The saturation field of a spin-(½, 1) Heisenberg strip with two sites, one triangle and one square per cell

Each cell n ∈ ℤ has spins aₙ and bₙ of lengths ½ and 1 (ħ = 1), and

H = H₀ − h Sᶻ_total, with H₀ = Σₙ [1.5 (aₙ·bₙ + aₙ·aₙ₊₂) + aₙ·bₙ₊₁ + bₙ·aₙ₊₁].

Bracket h_sat, the least h at which the polarized state is a ground state.

Upper bounds are rounded up.

The polarized state has ⟨H₀⟩ = 1.5 × 1/2 + 2 × 1/2 + 1.5 × 1/4 = 2.125 per cell. A magnon (one spin lowered by a step) of momentum k costs an eigenvalue of h + T, where the Hermitian matrix T has

T_aa = −5 + 1.5 cos 2k, T_bb = −1.75, T_ab = √2 (0.75 + cos k).

With u = cos k, det(h + T) = h² + 3u²h − 8.25h − 7.25u² − 3u + 10.25. This is h(h − 5.25) at k = 0 and h² − 5.25h + 6 at k = π. Over all k, the largest root in h occurs at k ≈ 0.463π. Below it a magnon lowers the energy, so h_sat ≥ h₁ = (107 + √3049)/24 ≈ 6.75907.

For each spin let ν = s − Sᶻ and β = S⁺/√(2s). Then, summing the quadratic form over sites, H = const + β†(h + T)β + V, with

V = Σₙ [1.5 [ν(aₙ)ν(bₙ) + ν(aₙ)ν(aₙ₊₂)] + ν(aₙ)ν(bₙ₊₁) + ν(bₙ)ν(aₙ₊₁) + (h − 1.75) ν(bₙ)(ν(bₙ) − 1)/2].

Every part is nonnegative at h₁, so h_sat = h₁ exactly.

For comparison, H is the sum of the translates of

K = (3/4) (a₁·b₁ + a₂·b₂) + a₁·b₂ + (1/2) (b₁·a₂ + b₂·a₃) + (3/2) a₁·a₃ − h[(1/3) (aᶻ₁ + aᶻ₂ + aᶻ₃) + (1/2) (bᶻ₁ + bᶻ₂)],

whose polarized state lies below all its states with 1, 2, 3 and 4 magnons beyond h ≈ 8.998, 6.621, 4.149 and 2.731 respectively (no larger number needs more than the highest of these), so h_sat ≤ 8.998. Adding to K the best terms that cancel between translates gives 6.75908.

With coupling g on aₙ·bₙ + aₙ·aₙ₊₂, the cluster a₁…a₄ confirms each h₁ as h_sat to 0.00001:

g | h₁ | reached at
−1.5 | (3 + √393)/8 ≈ 2.8530 | k = π
0.375 | 3.5625 | k = 0
0.75 | (167 + √2017)/48 ≈ 4.4148 | k ≈ 0.405π
2.25 | 9.1355 | k ≈ 0.476π
3 | (83 + √3049)/12 ≈ 11.5181 | k ≈ 0.482π
4.5 | 16.2899 | k ≈ 0.488π